Four bosons on a ring with two barriers

Four bosons (ħ = m = 1) move in the continuum on a ring of circumference 8, with −4 ≤ x ≤ 4, in the potential v(x) = 0.5χ[−2.25, −1.75] + χ[1.5, 2.5], where χ is 1 on its interval and 0 elsewhere. They have the softened dipolar repulsion w(r) = 1/(r² + 1)^(3/2) along the chord r = (8/π)|sin(πΔx/8)|. E is the lowest level without flux. What does a flux Φ of half a quantum do?

Bounds, including those on w and one-particle levels, are rounded outwards (lower ones down, upper ones up). Gaps come from the printed numbers.

The lowest one-particle levels are:
Φ | orbital | free wavenumber | energy to first order in v | certified at least
0 | 1 | 0 | 0 + 0.156 | 0.101
0 | 2, 3 | ±(1/4)π | 0.308 + 0.156 ± 0.143 | 0.319, 0.569
0 | 4, 5 | ±(1/2)π | 1.234 + 0.156 ± 0.108 | 1.277, 1.521
½ | 1, 2 | ±(1/8)π | 0.077 + 0.156 ± 0.091 | 0.134, 0.228
Dropping w gives E ≥ 4 × 0.101 = 0.404, and w ≥ w(8/π) ≥ 0.048 for each of six pairs raises that to 0.692.

A preliminary trial state gives E ≤ 1.78. Bazley's inequality w ≥ P[P(w + c)⁻¹P]⁻¹P − c holds for any projection P and shift c > 0. If P keeps the orbital products with energy under the cutoff 1.78 + 6c, all others stay at or above 1.78, and a finite matrix gives the bound. Projected singly, the pairs in the orbitals (1,1,1,1), even or odd under exchange, would trade means for harmonic means:
pair | number | ⟨w⟩ | 1/⟨1/(w + 0.05)⟩ − 0.05
(1,1) even | 6 | 0.288 | 0.133
First order is about 0.404 + 6 × 0.288 ≈ 2.132. The cutoff 2.08 keeps 20 states and gives 1.556. The best trial state's main configurations in the first eight orbitals have these uncertified weights.
orbitals | energy | in that matrix's lowest state | in the best trial state
(1,1,1,1) | 4 × 0.101 = 0.404 | 0.7491 | 0.7472
(1,1,2,2) | 2 × 0.101 + 2 × 0.319 = 0.840 | 0.1422 | 0.1104
(1,1,1,3) | 3 × 0.101 + 0.569 = 0.872 | 0.0628 | 0.0768
(1,1,3,3) | 2 × 0.101 + 2 × 0.569 = 1.340 | 0.0221 | 0.0244
(2,2,2,2) | 4 × 0.319 = 1.276 | 0.0173 | 0.0100
(1,2,3,4) | 0.101 + 0.319 + 0.569 + 1.277 = 2.266 | left out | 0.0075
(1,3,3,3) | 0.101 + 3 × 0.569 = 1.808 | 0.0028 | 0.0046
all others | – | 0.0037 | 0.0191

Rayleigh–Ritz gives upper bounds, and gaps are relative to w's effect, 1.36.
c | cutoff | states | lower | upper | gap | time
0.05 | 2.08 | 20 | 1.55 | 1.82 | 20% | 50 ms
0.3 | 3.58 | 50 | 1.733 | 1.774 | 3.0% | 60 ms
0.7 | 5.98 | 128 | 1.758 | 1.769 | 0.81% | 70 ms
1.5 | 10.78 | 385 | 1.76594 | 1.76681 | 0.064% | 0.18 s
3 | 19.78 | 1211 | 1.766605 | 1.766697 | 0.0068% | 1.4 s
At the fixed cutoff 10.78, c = 0.075 gives 1.76305, c = 0.75 gives 1.76540, c = 1.5 gives 1.76594 and c = 1.65 gives only the omitted states' 10.78 − 6 × 1.65 = 0.88. Altogether 1.766605 ≤ E ≤ 1.766697.

The same method encloses the other state.
state | bound without w | main orbitals and weight | lower | upper | minus E
lowest level at Φ = ½ | 0.536 | (1,1,1,1), 46% | 1.974764 | 1.974849 | [0.208067, 0.208244]
The flux raises the ground state by between 0.208067 and 0.208244.

Other repulsions give:
w | ground state at Φ = 0 | at Φ = ½ | shift
0.1/(r² + 1)^(3/2) | [0.56999, 0.57004] | [0.72110, 0.72115] | [0.15106, 0.15116]
0.25/(r² + 1)^(3/2) | [0.79747, 0.79757] | [0.96903, 0.96918] | [0.17146, 0.17171]
0.5/(r² + 1)^(3/2) | [1.14330, 1.14355] | [1.33499, 1.33520] | [0.19144, 0.19190]
1.5/(r² + 1)^(3/2) | [2.33524, 2.33573] | [2.54830, 2.54878] | [0.21257, 0.21354]